An organic radical with 14 nuclei, in a field

An electron spin 1/2 has H = 50 Sᶻ + Σ A S·I (model values, MHz) with 1 × ¹⁹F (I = 1/2, A = 20), 6 × ¹H (I = 1/2, A = 5), 3 × ¹H (I = 1/2, A = 3), 2 × ²H (I = 1, A = 2) and 2 × ¹⁴N (I = 1, A = −8). Bound the lowest energy E at M = Sᶻ + Σ Iᶻ = −11/2, 1/2 and 5/2.

Bounds are rounded outwards (lower ones down, upper ones up), and the pieces' minima and the coefficients in Hψ/ψ are rounded down. Gains and percentages come from the printed bounds.

A star of bonds has no sign problem, so by Perron–Frobenius each group's total spin K is maximal in the lowest state, K = (1/2, 3, 3/2, 2, 2). Give each a piece A S·K + βSᶻ − μm, with m = Sᶻ + Kᶻ. These sum to H − μM if Σβ = 50 + 4μ, and then E ≥ μM + the sum of their minima. Their lower Breit–Rabi levels are −A/4 − μm − ½√(A²(K+½)² + 2Aβm + β²), or AK/2 ± β/2 − μm in the stretched states m = ±(K+½). With μ = 0, β = (33, 8, 5, 4, 0) gives E ≥ −24.294 − 13.190 − 5.520 − 4.532 − 8.000 = −55.536 at every M.

Barta's bound is E ≥ min Hψ/ψ for any ψ > 0, with the off-diagonal elements made negative. View a group as 2K qubits with n up, and take ψ = Π zⁿ. To the diagonal energy, flip-flops add −Σ|A|z(2K − n)/2 with the electron up, and −Σ|A|n/(2z) with it down.

M = −11/2. The basis state Sᶻ = −1/2, Kᶻ = (1/2, 0, −3/2, −2, −2) gives E ≤ −(50 + 20×1/2 − 3×3/2 − 2×2 + 8×2)/2 = −33.75. With μ = −2.8 the minima are:
  A = 20, β = 17, at m = 0: −5 − ½√(20² + 17²) ≥ −18.125
  A = 5, β = 20.9, at m = −3/2: −1.25 − 4.2 − ½√(17.5² − 313.5 + 20.9²) ≥ −15.813
  A = 3, β = 6.9, at m = −2 (stretched): 2.25 − 3.45 − 5.6 ≥ −6.800
  A = 2, β = 3.4, at m = −3/2: −0.5 − 4.2 − ½√(5² − 20.4 + 3.4²) ≥ −6.710
  A = −8, β = −9.4, at m = −3/2: 2 − 4.2 − ½√(20² − 225.6 + 9.4²) ≥ −10.305
So E ≥ −18.125 − 15.813 − 6.800 − 6.710 − 10.305 + 15.4 = −42.353. With z = (2.1, 1.4, 0.54, 0.31, 0.48), Hψ/ψ is at least:
  electron up, Σn = 3: −37.1 + 31n₁ + 6n₂ + 2.31n₃ + 1.31n₄ − 2.08n₅, least at (0, 0, 0, 0, 3): −43.34
  electron down, Σn = 4: −16.25 − 14.762n₁ − 4.286n₂ − 4.278n₃ − 4.226n₄ − 4.334n₅, least at (1, 0, 0, 0, 3): −44.014
So E ≥ −44.014 by Barta. Diagonalizing 84 states certifies [−37.417, −37.416], with ⟨Kᶻ⟩ ≈ (0.41, −0.28, −1.33, −1.94, −1.92).

M = 1/2. The basis state Sᶻ = −1/2, Kᶻ = (1/2, 3, 3/2, −2, −2) gives E ≤ −(50 + 20×1/2 + 5×3 + 3×3/2 − 2×2 + 8×2)/2 = −45.75. With μ = −1.05 the minima are:
  A = 20, β = 25.1, at m = 0: −5 − ½√(20² + 25.1²) ≥ −21.047
  A = 5, β = 10.5, at m = 3/2: −1.25 + 1.575 − ½√(17.5² + 157.5 + 10.5²) ≥ −11.655
  A = 3, β = 7.4, at m = 0: −0.75 − ½√(6² + 7.4²) ≥ −5.514
  A = 2, β = 7.2, at m = −1/2: −0.5 − 0.525 − ½√(5² − 14.4 + 7.2²) ≥ −4.976
  A = −8, β = −4.4, at m = −3/2: 2 − 1.575 − ½√(20² − 105.6 + 4.4²) ≥ −8.432
So E ≥ −21.047 − 11.655 − 5.514 − 4.976 − 8.432 − 0.525 = −52.149. With z = (2.2, 2.2, 2.7, 1, 1), Hψ/ψ is at least:
  electron up, Σn = 9: −70.9 + 32n₁ + 8n₂ + 5.55n₃ + 2n₄, least at (0, 0, 1, 4, 4): −57.35
  electron down, Σn = 10: −16.25 − 14.546n₁ − 3.637n₂ − 2.056n₃ − 2n₄, least at (1, 6, 3, 0, 0): −58.786
So E ≥ −58.786 by Barta. Diagonalizing 337 states certifies [−47.663, −47.662], with ⟨Kᶻ⟩ ≈ (0.47, 2.91, 1.37, −1.81, −1.97).

M = 5/2. The basis state Sᶻ = −1/2, Kᶻ = (1/2, 3, 3/2, 0, −2) gives E ≤ −(50 + 20×1/2 + 5×3 + 3×3/2 + 8×2)/2 = −47.75. With μ = −0.85 the minima are:
  A = 20, β = 29.69, at m = 0: −5 − ½√(20² + 29.69²) ≥ −22.899
  A = 5, β = 7.76, at m = 3/2: −1.25 + 1.275 − ½√(17.5² + 116.4 + 7.76²) ≥ −10.963
  A = 3, β = 4.86, at m = 1: −0.75 + 0.85 − ½√(6² + 29.16 + 4.86²) ≥ −4.612
  A = 2, β = 7.94, at m = −1/2: −0.5 − 0.425 − ½√(5² − 15.88 + 7.94²) ≥ −5.173
  A = −8, β = −3.65, at m = −5/2 (stretched): −8 + 1.825 − 2.125 ≥ −8.300
So E ≥ −22.899 − 10.963 − 4.612 − 5.173 − 8.300 − 2.125 = −54.072. With z = (2.55, 2.76, 5.27, 8.41, 1), Hψ/ψ is at least:
  electron up, Σn = 11: −124.005 + 35.5n₁ + 9.4n₂ + 9.405n₃ + 9.41n₄, least at (0, 6, 1, 0, 4): −58.2
  electron down, Σn = 12: −16.25 − 13.922n₁ − 3.406n₂ − 1.785n₃ − 1.119n₄, least at (1, 6, 3, 2, 0): −58.201
So E ≥ −58.201 by Barta. Diagonalizing 261 states certifies [−49.653, −49.652], with ⟨Kᶻ⟩ ≈ (0.48, 2.92, 1.42, 0.13, −1.97).

Each bound's distance from the upper end of E's enclosure, relative to that end's gain below the basis state. The last two bounds optimize a log ψ that is quadratic in the n's:
M | gain | pieces | Barta | quadratic, lower | quadratic, upper
−11/2 | 3.666 | 135% | 180% | −37.80 (10%) | −37.393 (0.63%)
1/2 | 1.912 | 235% | 582% | −48.09 (22%) | −47.651 (0.58%)
5/2 | 1.902 | 232% | 449% | −50.07 (22%) | −49.640 (0.63%)